Temple and Schur bounds for Cr₄Mn as a four-armed star

Site 1 is Mn²⁺ (s = 5/2); sites 2, 3, 4, 5 are Cr³⁺ (s = 3/2). H = Σ J Sᵢ·Sⱼ over 4 bonds (model values, cm⁻¹):
J = 8 on 1–4, 1–5
J = 7 on 1–2, 1–3
Bound E(S), the lowest energy of total spin S, and find the ground state's spin.

Bounds are rounded outwards (lower ones down, upper ones up), and the squared elements w and the terms of Schur's sum are rounded up. Errors and differences come from the printed numbers.

With S(…) summing spins, H is H₀ = 7 S₁·S(2,3,4,5) plus V = S₁·S₄ + S₁·S₅. If S(2,5), S(2,4,5) and S(2,3,4,5) have spins a, b and c, H₀ has Kambe's levels ε = −3.5 c(c+1) + 3.5 S(S+1) − 30.625. Piece by piece,
  S₁·S(4,5) ≥ −(5/2)×(3 + 1) = −10
So V ≥ −10.

By Weyl, a sector's nth level is at least its nth ε − 10; ρ is this bound for n = 2. Its first Kambe state has ⟨H⟩ = η ≥ E, where each bond of V adds J × projection factors × the dot product of the groups it joins. V's squared elements w to other states follow from 6j symbols, and only nonzero ones are listed. Temple gives E ≥ η − Σw/(ρ − η) if η < ρ. The Schur complement gives E ≥ L if L < ρ and Σ w/(ε − 10 − L) ≤ η − L.

S = 7/2, 40 multiplets: (a, b, c) = (3, 9/2, 6) at ε = −122.5, (2, 7/2, 5) at −80.5, (3, 7/2, 5) at −80.5, (3, 9/2, 5) at −80.5, …
  η = −122.5 + 1×(1/4)×(−35/2) + 1×(1/4)×(−35/2) = −131.25, and ρ = −90.5.
  To (2, 7/2, 5) at −80.5: w < 1.293
  To (3, 7/2, 5) at −80.5: w = (2×1 − 1)²×455/1056 < 0.4309
  To (3, 9/2, 5) at −80.5: w = (1 + 1)²×455/2112 < 0.8618
  Temple: E ≥ −131.25 − 2.5857/40.75 ≥ −131.3135.
  Schur: L = −131.3134 works, as 1.293/40.8134 + 0.4309/40.8134 + 0.8618/40.8134 ≤ 0.03169 + 0.01056 + 0.02112 = 0.06337 ≤ 0.0634.

S = 5/2, 43 multiplets: (a, b, c) = (2, 7/2, 5) at ε = −105, (3, 7/2, 5) at −105, (3, 9/2, 5) at −105, (1, 5/2, 4) at −70, …
  η = −105 + 1×(3/10)×(−15) + 1×(1/5)×(−15) = −112.5. The lowest ε is degenerate, so Weyl's E ≥ −115 stands.

Diagonalization certifies −131.307512 ≤ E(7/2) ≤ −131.307511. Errors from that upper end, relative to η − E ≈ −131.25 + 131.307511 = 0.057511, with Schur and Ritz keeping the lowest Kambe states exactly:
  Weyl: ≥ −132.5 (2073%)
  Temple: ≥ −131.3135 (10%)
  1 state: ≥ −131.3134 (10%), ≤ −131.25 (100%)
  4 states: ≥ −131.307524 (0.023%), ≤ −131.30737 (0.25%)
  10 states: ≥ −131.307512 (<0.01%), ≤ −131.307511 (<0.01%)
Second-order perturbation theory, −131.25 − 1.293/42 − 0.4309/42 − 0.8618/42 ≈ −131.3116, is too low by 7.1% of η − E.

For other spins Weyl gives E(9/2) ≥ −101 from (3, 9/2, 6), E(3/2) ≥ −97.5 from (1, 5/2, 4), E(1/2) ≥ −80 from (0, 3/2, 3), and no less for the rest. So S = 7/2 is lowest, by between −115 + 131.307511 = 16.307511 and −112.5 + 131.307512 = 18.807512 cm⁻¹.